Lower bounds from smaller clusters, for charges (+1, +2, −1, −2) of masses (10, 3, 1, 1) in a plane

Four point charges move in a continuous plane, with H = Σ pᵢ²/2mᵢ + Σᵢ<ⱼ qᵢqⱼ/rᵢⱼ and ħ = 1. Particles 1 to 4 have charges +1, +2, −1, −2 and masses 10, 3, 1, 1. E is the bottom of the spectrum, at zero total momentum. Labels such as 13 name groups of particles. Bound E by splitting H.

Bounds are rounded outwards (lower ones down, upper ones up). Gaps, and percentages of them, come from the printed numbers.

If H is split into pieces, E is at least the sum of their ground energies. An attraction −g/r with kinetic energy νk²/2, where the momentum k is conjugate to the separation, has the ground energy −2g²/ν. An isolated pair has ν = 1/mᵢ + 1/mⱼ:
attracting pairs | g | ν | energy alone
13 | 1 | 1.1 | −20/11
14 | 2 | 1.1 | −80/11
23 | 2 | 4/3 | −6
24 | 4 | 4/3 | −24

Drop the repulsions (12, 34) and divide each particle's kinetic energy equally among its attractions. Rounded down, the pairs get ν₁₃ = ν₁₄ = 0.55; ν₂₃ = ν₂₄ = 2/3, so E ≥ −2[1/0.55 + 4/0.55 + 4/(2/3) + 16/(2/3)] ≥ −78.182. Better, particle 1 gives all to 14; 2 gives all to 24; 3 gives 0.33 to 13 and 0.67 to 23; 4 gives 0.38 to 14 and 0.62 to 24. Then ν₁₃ = 0.33; ν₁₄ = 0.48; ν₂₃ = 0.67; ν₂₄ = 0.9533, and E ≥ −2[1/0.33 + 4/0.48 + 4/0.67 + 16/0.9533] ≥ −68.236.

At zero total momentum p₁ can be eliminated, and any combination Σcₙpₙ with cⱼ − cᵢ = 1 (and c₁ = 0) is conjugate to the separation of i and j. A semidefinite program picks
k₁₃ = 0.21p₂ + p₃ + 0.16p₄, ν₁₃ = 0.457
k₁₄ = 0.52p₂ + 0.3p₃ + p₄, ν₁₄ = 0.655
k₂₃ = −0.22p₂ + 0.78p₃ − 0.11p₄, ν₂₃ = 0.922
k₂₄ = −0.4p₂ − 0.13p₃ + 0.6p₄, ν₂₄ = 1.168
To three decimals, Σνk² is 0.429p₂² + 1.097p₃² + 1.098p₄² + 0.201p₂·p₃ + 0.196p₂·p₄ + 0.199p₃·p₄, and twice the kinetic energy is 0.433p₂² + 1.1p₃² + 1.1p₄² + 0.2p₂·p₃ + 0.2p₂·p₄ + 0.2p₃·p₄. Unrounded, the latter minus the former is positive semidefinite. So E ≥ −2[1/0.457 + 4/0.655 + 4/0.922 + 16/1.168] ≥ −52.665.

A triple can also keep part of a repulsion. Each takes a positive part of the kinetic form, which fixes its three ν (rounded here, with their shares of the isolated values; the rest of each is spent in triples that lack that pair). Its energy is at least inf (hφ)/φ for its Hamiltonian h and any φ > 0 (Barta). Here log φ is a polynomial of 255 terms in compactified distances, and Bernstein expansions verify the infimum. With optimized shares:
134: potential −0.49/r₁₃ − 0.14/r₁₄ + 0.22/r₃₄, with ν₁₃ = 0.36171 (33%), ν₁₄ = 0.06589 (6.0%), ν₃₄ = 0.13673 (6.8%). Its pair 13 alone would have −1.328, and the triple is above −1.3545.
234: potential −1.8/r₂₃ − 1.32/r₂₄ + 1.78/r₃₄, with ν₂₃ = 0.8099 (61%), ν₂₄ = 0.4150 (31%), ν₃₄ = 0.5366 (27%). Its pair 24 alone would have −8.397, and the triple is above −8.8552.
123: potential −0.51/r₁₃ − 0.2/r₂₃ + 0.1/r₁₂, with ν₁₃ = 0.4334 (39%), ν₂₃ = 0.3296 (25%), ν₁₂ = 0.0174 (4.0%). Its pair 13 alone would have −1.200, and the triple is above −1.6273, by a smaller φ of 71 terms.
124: potential −1.86/r₁₄ − 2.68/r₂₄ + 1.9/r₁₂, with ν₁₄ = 0.9062 (82%), ν₂₄ = 0.9174 (69%), ν₁₂ = 0.1575 (36%). Its pair 24 alone would have −15.66, and the triple is above −16.4460.
So E ≥ −1.3545 − 8.8552 − 1.6273 − 16.4460 ≥ −28.283.

From above, 200 correlated Gaussians give E ≤ −26.308, in ball arithmetic. Relative to that energy:
pieces | E ≥ | gap | seconds
pairs, equal shares | −78.182 | 197% | –
pairs, tuned shares | −68.236 | 159% | –
pairs, mixed momenta | −52.665 | 100% | 0.02
triples | −28.283 | 7.5% | 290
Thus −28.283 ≤ E ≤ −26.308, from the row for triples. Triples close 93% of the gap that pairs leave.

The rest is uncertified. The triples' own trial energies add up to −27.847, so up to about 22% of their gap comes from bounding them, and the rest from the splitting. With the repulsions dropped, the best triples would give about −50.0. In the Gaussian state the repulsion is 6.20 (12) and 5.04 (34), or 43% of the pairs' gap of 26.357. Each triple's mean in that state exceeds its bound. The last column is the loss, relative to |E|, of the best splitting without that triple and its copies.
triple | mean | excess, over all copies | loss without it
134 | −1.0390 | 0.3155 | under 0.5%
234 | −8.0304 | 0.8248 | 19%
123 | −1.2942 | 0.3331 | under 0.5%
124 | −15.9454 | 0.5006 | 43%

The relaxations' optimal ⟨1/r⟩, beside the Gaussian state's:
pairs | coupling | pairs' optimum | triples' optimum | Gaussians
12 | +2 | dropped | 3.5 | 3.10
13 | −1 | 8.75 | 4.9 | 3.71
14 | −2 | 12.2 | 5.3 | 4.00
23 | −2 | 8.68 | 4.0 | 3.03
24 | −4 | 13.7 | 11 | 11.5
34 | +2 | dropped | 2.4 | 2.52